Single positivity conditions for spinless fermions on a graph of six sites and seven bonds

The c are fermion operators, and n = c†c. There are N particles. Enclose the lowest eigenvalue E₀ of
  (a) H = 4n₁n₂ + 4n₁n₃ + 4n₂n₄ + 4n₃n₅ + 4n₄n₅ + 4n₄n₆ + 4n₅n₆ + (c†₁c₂ + c†₁c₃ + c†₂c₄ + c†₃c₅ + c†₄c₅ + c†₄c₆ + c†₅c₆ + h.c.); N = 2
  (b) H = 8n₁n₂ + 4n₁n₃ + 8n₂n₄ + 8n₃n₅ + 8n₄n₅ + 8n₄n₆ + 8n₅n₆ + (c†₁c₂ + c†₁c₃ − c†₂c₄ − c†₃c₅ − c†₄c₅ − c†₄c₆ + c†₅c₆ + h.c.); N = 2

Bounds are rounded outwards (lower ones down, upper ones up). Percentages come from the rounded numbers as printed.

(a) H is unchanged by complex conjugation and the site permutation (2 3)(4 5). Average the ground state over the group that these generate, and write ≃ between operators that then have equal means. Then H ≃ 4c†₁c₂ + 4c†₂c₄ + 2c†₄c₅ + 4c†₄c₆ + 8n₁n₂ + 8n₂n₄ + 4n₄n₅ + 8n₄n₆. The aim is to write this as a constant plus positive multiples of operators P with ⟨P⟩ ≥ 0. Below, |A|² is A†A. The standard conditions D, Q and G are A†A for A made of cc, c†c† and c†c, while T1 and T2 are A†A + AA† for ccc and c†cc.

With inequalities on single sites and bonds, the operators are
  P₁ = 2 − Σn ≃ 2 − n₁ − 2n₂ − 2n₄ − n₆ (mean 0)
  P₂ = n₁n₂ (D)
  P₃ = |n₁(1 − n₂) + c†₁c₂|² = n₁ + n₂ − 2n₁n₂ + (c†₁c₂ + h.c.) ≃ n₁ + n₂ + 2c†₁c₂ − 2n₁n₂
  P₄ = n₂n₄ (D)
  P₅ = |n₂(1 − n₄) + c†₂c₄|² = n₂ + n₄ − 2n₂n₄ + (c†₂c₄ + h.c.) ≃ n₂ + n₄ + 2c†₂c₄ − 2n₂n₄
  P₆ = n₄n₅ (D)
  P₇ = (1 − n₄)(1 − n₅) = 1 − n₄ − n₅ + n₄n₅ ≃ 1 − 2n₄ + n₄n₅ (Q)
  P₈ = |n₄(1 − n₅) + c†₄c₅|² = n₄ + n₅ − 2n₄n₅ + (c†₄c₅ + h.c.) ≃ 2n₄ + 2c†₄c₅ − 2n₄n₅
  P₉ = n₄n₆ (D)
  P₁₀ = |n₄(1 − n₆) + c†₄c₆|² = n₄ + n₆ − 2n₄n₆ + (c†₄c₆ + h.c.) ≃ n₄ + n₆ + 2c†₄c₆ − 2n₄n₆
Then H ≃ 2P₁ + 12P₂ + 2P₃ + 12P₄ + 2P₅ + 5P₆ + P₇ + P₈ + 12P₉ + 2P₁₀ − 5, so E₀ ≥ −5.

Allowing triangles too, the new operators are
  P₁₁ = n₆
  P₁₂ = |c₄ + c₅ + c₆|² = n₄ + n₅ + n₆ + (c†₄c₅ + c†₄c₆ + c†₅c₆ + h.c.) ≃ 2n₄ + n₆ + 2c†₄c₅ + 4c†₄c₆
Then H ≃ 2P₁ + 12P₂ + 2P₃ + 12P₄ + 2P₅ + 4P₆ + 8P₉ + P₁₁ + P₁₂ − 4, so E₀ ≥ −4.

For an upper bound, take the state (unnormalized; a ket lists its sites' occupations, and its own creation operators stand in the order of those sites):
  |110000⟩ − |101000⟩ − 4|100100⟩ + 4|100010⟩ + 4|011000⟩ + |010100⟩ − 4|010010⟩ + |010001⟩ + 4|001100⟩ − |001010⟩ − |001001⟩ + |000110⟩ on sites 1, 2, 3, 4, 5 and 6, with ⟨c†₁c₂⟩ = ⟨c†₁c₃⟩ = ⟨c†₂c₄⟩ = ⟨c†₃c₅⟩ = ⟨c†₄c₅⟩ = −8/29, ⟨c†₄c₆⟩ = ⟨c†₅c₆⟩ = −1/29, ⟨n₁n₂⟩ = ⟨n₁n₃⟩ = ⟨n₂n₄⟩ = ⟨n₃n₅⟩ = ⟨n₄n₅⟩ = 1/87, ⟨n₄n₆⟩ = ⟨n₅n₆⟩ = 0
This gives 10·(−8/29) + 4·(−1/29) = −84/29 from the hopping and 20·(1/87) = 20/87 from the interaction. So ⟨H⟩ = −8/3 ≤ −2.6666.

Hence −4 ≤ E₀ ≤ −2.6666, a gap of 46% of the energy that the trial state gains by hopping (2.897). Numerically (uncertified) E₀ ≈ −2.7084, so the lower bound has 97% of the slack.

(b) H is unchanged by complex conjugation. Average the ground state over the group that this generates, and write ≃ between operators that then have equal means. Then H ≃ 2c†₁c₂ + 2c†₁c₃ − 2c†₂c₄ − 2c†₃c₅ − 2c†₄c₅ − 2c†₄c₆ + 2c†₅c₆ + 8n₁n₂ + 4n₁n₃ + 8n₂n₄ + 8n₃n₅ + 8n₄n₅ + 8n₄n₆ + 8n₅n₆.

With inequalities on single sites and bonds, the operators are
  P₁ = 2 − Σn (mean 0)
  P₂ = n₁n₂ (D)
  P₃ = |n₁(1 − n₂) + c†₁c₂|² = n₁ + n₂ − 2n₁n₂ + (c†₁c₂ + h.c.) ≃ n₁ + n₂ + 2c†₁c₂ − 2n₁n₂
  P₄ = n₁n₃ (D)
  P₅ = |n₁(1 − n₃) + c†₁c₃|² = n₁ + n₃ − 2n₁n₃ + (c†₁c₃ + h.c.) ≃ n₁ + n₃ + 2c†₁c₃ − 2n₁n₃
  P₆ = n₂n₄ (D)
  P₇ = |n₂(1 − n₄) − c†₂c₄|² = n₂ + n₄ − 2n₂n₄ − (c†₂c₄ + h.c.) ≃ n₂ + n₄ − 2c†₂c₄ − 2n₂n₄
  P₈ = n₃n₅ (D)
  P₉ = |n₃(1 − n₅) − c†₃c₅|² = n₃ + n₅ − 2n₃n₅ − (c†₃c₅ + h.c.) ≃ n₃ + n₅ − 2c†₃c₅ − 2n₃n₅
  P₁₀ = n₄n₅ (D)
  P₁₁ = (1 − n₄)(1 − n₅) = 1 − n₄ − n₅ + n₄n₅ (Q)
  P₁₂ = |n₄(1 − n₅) − c†₄c₅|² = n₄ + n₅ − 2n₄n₅ − (c†₄c₅ + h.c.) ≃ n₄ + n₅ − 2c†₄c₅ − 2n₄n₅
  P₁₃ = n₄n₆ (D)
  P₁₄ = |n₄(1 − n₆) − c†₄c₆|² = n₄ + n₆ − 2n₄n₆ − (c†₄c₆ + h.c.) ≃ n₄ + n₆ − 2c†₄c₆ − 2n₄n₆
  P₁₅ = n₅n₆ (D)
  P₁₆ = |n₅(1 − n₆) + c†₅c₆|² = n₅ + n₆ − 2n₅n₆ + (c†₅c₆ + h.c.) ≃ n₅ + n₆ + 2c†₅c₆ − 2n₅n₆
Then H ≃ 2P₁ + 10P₂ + P₃ + 6P₄ + P₅ + 10P₆ + P₇ + 10P₈ + P₉ + 9P₁₀ + P₁₁ + P₁₂ + 10P₁₃ + P₁₄ + 10P₁₅ + P₁₆ − 5, so E₀ ≥ −5.

Allowing triangles too, the new operators are
  P₁₇ = n₆
  P₁₈ = |c₄ − c₅ − c₆|² = n₄ + n₅ + n₆ − (c†₄c₅ + c†₄c₆ − c†₅c₆ + h.c.) ≃ n₄ + n₅ + n₆ − 2c†₄c₅ − 2c†₄c₆ + 2c†₅c₆
Then H ≃ 2P₁ + 10P₂ + P₃ + 6P₄ + P₅ + 10P₆ + P₇ + 10P₈ + P₉ + 8P₁₀ + 8P₁₃ + 8P₁₅ + P₁₇ + P₁₈ − 4, so E₀ ≥ −4.

For an upper bound, take the state:
  |110000⟩ − |101000⟩ + 4|100100⟩ − 4|100010⟩ + 7|100001⟩ + 5|011000⟩ + 6|010010⟩ − 5|010001⟩ − 6|001100⟩ − 5|001001⟩ + |000110⟩ on sites 1, 2, 3, 4, 5 and 6, with ⟨c†₁c₂⟩ = ⟨c†₁c₃⟩ = −64/231, ⟨c†₂c₄⟩ = ⟨c†₃c₅⟩ = 40/231, ⟨c†₄c₅⟩ = −16/231, ⟨c†₄c₆⟩ = 58/231, ⟨c†₅c₆⟩ = −58/231, ⟨n₁n₂⟩ = ⟨n₁n₃⟩ = ⟨n₄n₅⟩ = 1/231, ⟨n₂n₄⟩ = ⟨n₃n₅⟩ = ⟨n₄n₆⟩ = ⟨n₅n₆⟩ = 0
This gives 4·(−64/231) − 4·(40/231) − 2·(−16/231) − 2·(58/231) + 2·(−58/231) = −8/3 from the hopping and 20·(1/231) = 20/231 from the interaction. So ⟨H⟩ = −596/231 ≤ −2.5800.

Hence −4 ≤ E₀ ≤ −2.5800, a gap of 53% of the energy that the trial state gains by hopping (2.667). Numerically E₀ ≈ −2.6322, so the lower bound has 96% of the slack.